Building Bazley's bound for ¹Σ⁺ and ³Σ⁺ in two electrons on three charges 1/2 (line with spacings R and 5R/4, R = 5 bohr)

Two electrons move in the continuum around fixed point charges: X(1), X(2) and X(3) lie on a line in that order, with spacings R and 5R/4, where R = 5. In atomic units Ĥ = h₁ + h₂ + 1/r₁₂, with h = −∇²/2 − (1/2)/r_X(1) − (1/2)/r_X(2) − (1/2)/r_X(3). Energies omit the Coulomb energy among the centres, (1/4)/5 + (1/4)/6.25 + (1/4)/11.25 ≈ 0.112. The point group is C∞v, of whose rotations about the z axis only multiples of 45° are used to sort the states. In each of the sectors ¹Σ⁺ (totally symmetric) and ³Σ⁺, the levels are E₀ ≤ E₁ ≤ …, with each multiplet counted once. Which configurations carry the lower bound on E₀?

Bounds are rounded outwards (lower ones down, upper ones up), and M's diagonal is rounded up with a margin. Gaps and percentages come from the printed numbers.

The states of h below −0.052 are counted by the eigenvalues above 1 of its Birman–Schwinger kernel. Expanding that in 1518 Sturmians, with a bound on the rest, shows that eigenvalue number 32 is at most 0.968, so there are only 31: 11×σ + 6×π + 3×δ + φ. Gaussian orbitals |i⟩ approximate those, and 3×π + 4×σ + δ more, marked °, allow for correlation. Bounds on their residuals prove h ≥ Σ eᵢ|i⟩⟨i| − 0.052(1 − P), where P projects on all 43. These are the main ones used below, with their radius about the centre of charge, their mean inverse distance from each kind of centre (which shows where they sit) and their e:

orbital | √⟨r²⟩ | ⟨1/r_X(1)⟩ | ⟨1/r_X(2)⟩ | ⟨1/r_X(3)⟩ | e
1σ | 3.87 | 0.28 | 0.45 | 0.16 | −0.3147
2σ | 5.95 | 0.26 | 0.20 | 0.34 | −0.2556
3σ | 6.06 | 0.29 | 0.29 | 0.28 | −0.2168
1π | 6.43 | 0.16 | 0.20 | 0.13 | −0.1595
4σ | 8.7 | 0.13 | 0.16 | 0.12 | −0.1280
2π | 8.6 | 0.14 | 0.14 | 0.14 | −0.1179
5σ | 11 | 0.12 | 0.13 | 0.14 | −0.1088
9σ | 19 | 0.07 | 0.08 | 0.08 | −0.0624
12σ° | 11 | 0.24 | 0.22 | 0.21 | −0.0299
13σ° | 12 | 0.15 | 0.21 | 0.16 | −0.0244

Without repulsion a configuration has its bare energy, the sum of its e. A state with an electron outside P is only known to lie above −0.3147 − 0.052 = −0.3667, a ceiling on every bound from these orbitals. Bazley's projection restores part of the repulsion: by Cauchy–Schwarz, 1/r₁₂ is at least the operator that is (Q r₁₂ Q)⁻¹ on a set Q of configurations and 0 elsewhere, so that replacement lowers every level. A bound is set either by an eigenvalue of the matrix inside Q or by something left outside. Q starts from the lowest configuration. Each later step adds the lowest one outside if that holds the bound down, and otherwise the one that gains most at that step. The first few give a certificate: with their bare energies D on a diagonal and a rounded matrix M ≥ Q r₁₂ Q, completing squares in D + M⁻¹ − x leaves as many negative ones as there are eigenvalues below x. That is done with the exact M⁻¹ and shown rounded, without terms under 0.0005, and rounding M and x can leave it a little below the table's row for the same configurations. The conclusions use each table's last row, and not these short certificates.

¹Σ⁺ has 15·16/2 (σ⊗σ) + 9·10/2 (π⊗π) + 4·5/2 (δ⊗δ) + 1·2/2 (φ⊗φ) = 176 configurations. From above, 256 correlated Gaussians give −0.4478, which leaves 0.1816 to recover from bare (1σ)².

added to Q | its bare energy | bound set by | E₀ ≥ | recovered
(1σ)² | −0.3147 − 0.3147 = −0.6294 | 1σ 2σ | −0.5703 | 32.5%
1σ 2σ | −0.3147 − 0.2556 = −0.5703 | 1σ 3σ | −0.5315 | 53.9%
1σ 3σ | −0.3147 − 0.2168 = −0.5315 | (2σ)² | −0.5112 | 65.1%
(2σ)² | −0.2556 − 0.2556 = −0.5112 | 2σ 3σ | −0.4724 | 86.5%
2σ 3σ | −0.2556 − 0.2168 = −0.4724 | Q's matrix | −0.4499 | 98.8%
(1π)² | −0.1595 − 0.1595 = −0.3190 | Q's matrix | −0.4497 | 99.0%
1σ 12σ° | −0.3147 − 0.0299 = −0.3446 | Q's matrix | −0.4495 | 99.1%
(3σ)² | −0.2168 − 0.2168 = −0.4336 | Q's matrix | −0.4494 | 99.1%
all 176 |  | Q's matrix | −0.4487 | 99.5%

For the first five, with x = −0.451:

rows of M | rows of M⁻¹, to four decimals | diagonal of D + M⁻¹ − x
4.65  −0.42  1.26  −1.04  −0.46 | 0.2324  0.0078  −0.0388  0.0193  0.0182 | 0.0540
−0.42  5.70  −1.39  0.79  −0.87 | 0.0078  0.1930  0.0393  −0.0123  0.0375 | 0.0737
1.26  −1.39  6.10  −2.15  −0.20 | −0.0388  0.0393  0.1983  0.0490  0.0038 | 0.1178
−1.04  0.79  −2.15  7.18  0.75 | 0.0193  −0.0123  0.0490  0.1604  −0.0223 | 0.1002
−0.46  −0.87  −0.20  0.75  5.03 | 0.0182  0.0375  0.0038  −0.0223  0.2104 | 0.1890

The quadratic form is about 0.189(v₅ + 0.096v₁ + 0.198v₂ + 0.020v₃ − 0.118v₄)² + 0.118(v₃ − 0.333v₁ + 0.327v₂ + 0.420v₄)² + 0.0768(v₄ + 0.494v₁ − 0.313v₂)² + 0.0462(v₂ + 0.625v₁)² + 0.0024v₁². Outside Q nothing is below 1σ 4σ at −0.4427, so E₀ ≥ −0.451, against the table's −0.4499. Ignoring everything outside Q, (1σ)² alone, with its own ⟨r₁₂⟩, would give the false −0.6294 + 1/4.636 ≈ −0.414. Using only M's diagonal would give −0.443, which is 0.0048 above the upper bound.

³Σ⁺ has 15·14/2 (σ⊗σ) + 9·8/2 (π⊗π) + 4·3/2 (δ⊗δ) = 147 configurations. From above, 256 correlated Gaussians give −0.4444, which leaves 0.1259 to recover from bare 1σ 2σ.

added to Q | its bare energy | bound set by | E₀ ≥ | recovered
1σ 2σ | −0.3147 − 0.2556 = −0.5703 | 1σ 3σ | −0.5315 | 30.8%
1σ 3σ | −0.3147 − 0.2168 = −0.5315 | 2σ 3σ | −0.4724 | 77.8%
2σ 3σ | −0.2556 − 0.2168 = −0.4724 | Q's matrix | −0.4462 | 98.6%
1σ 5σ | −0.3147 − 0.1088 = −0.4235 | Q's matrix | −0.4459 | 98.8%
1π 2π | −0.1595 − 0.1179 = −0.2774 | Q's matrix | −0.4458 | 98.9%
1σ 13σ° | −0.3147 − 0.0244 = −0.3391 | Q's matrix | −0.4457 | 99.0%
1σ 9σ | −0.3147 − 0.0624 = −0.3771 | Q's matrix | −0.4456 | 99.0%
all 147 |  | Q's matrix | −0.4451 | 99.4%

For the first four, with x = −0.447:

rows of M | rows of M⁻¹, to four decimals | diagonal of D + M⁻¹ − x
7.78  −0.74  −2.17  −1.00 | 0.1394  0.0127  0.0295  0.0112 | 0.0161
−0.74  6.86  0.40  0.38 | 0.0127  0.1475  −0.0030  −0.0039 | 0.0630
−2.17  0.40  9.91  0.46 | 0.0295  −0.0030  0.1076  −0.0018 | 0.0822
−1.00  0.38  0.46  10.77 | 0.0112  −0.0039  −0.0018  0.0941 | 0.1176

The quadratic form is about 0.118(v₄ + 0.096v₁ − 0.033v₂ − 0.015v₃)² + 0.0821(v₃ + 0.361v₁ − 0.037v₂)² + 0.0628(v₂ + 0.226v₁)² + 0.0011v₁². Outside Q nothing is below 1σ 4σ at −0.4427, so E₀ ≥ −0.447, against the table's −0.4459. Ignoring everything outside Q, 1σ 2σ alone, with its own ⟨r₁₂⟩, would give the false −0.5703 + 1/7.766 ≈ −0.442. Using only M's diagonal would give −0.443, which is 0.0014 above the upper bound.

Taking out of the full Q every configuration with an orbital of one symmetry lowers the bounds by:

orbitals | ¹Σ⁺ | ³Σ⁺
σ | 0.1807 (to bare (1σ)²) | 0.1252 (to bare 1σ 2σ)
π | 0.0006 | 0.0003
δ | under 0.0001 | under 0.0001
φ | under 0.0001 | unused

The full bounds took 26 s. In the vector that attains each (uncertified), the slack comes from the projected repulsion and from replacing h by e. Those two parts reach from the unrounded bound up to that vector's own true energy, and so need not add up to the gap to the Gaussians' upper bound. That gap is also given relative to the ionization energy (the ion's ground energy, from a separate trial function, less this level's upper bound: −0.314 + 0.447 = 0.133 for ¹Σ⁺, −0.314 + 0.444 = 0.130 for ³Σ⁺).

sector | leading weights | true − projected repulsion | ⟨h₁ + h₂⟩ − bare | gap
¹Σ⁺ | (1σ)² 0.361, 1σ 3σ 0.269, (2σ)² 0.192 | 0.1188 − 0.1183 = 0.0005 | 0.0006 | 0.0009 (0.68%)
³Σ⁺ | 1σ 2σ 0.817, 2σ 3σ 0.123, 1σ 3σ 0.043 | 0.1091 − 0.1088 = 0.0003 | 0.0005 | 0.0007 (0.54%)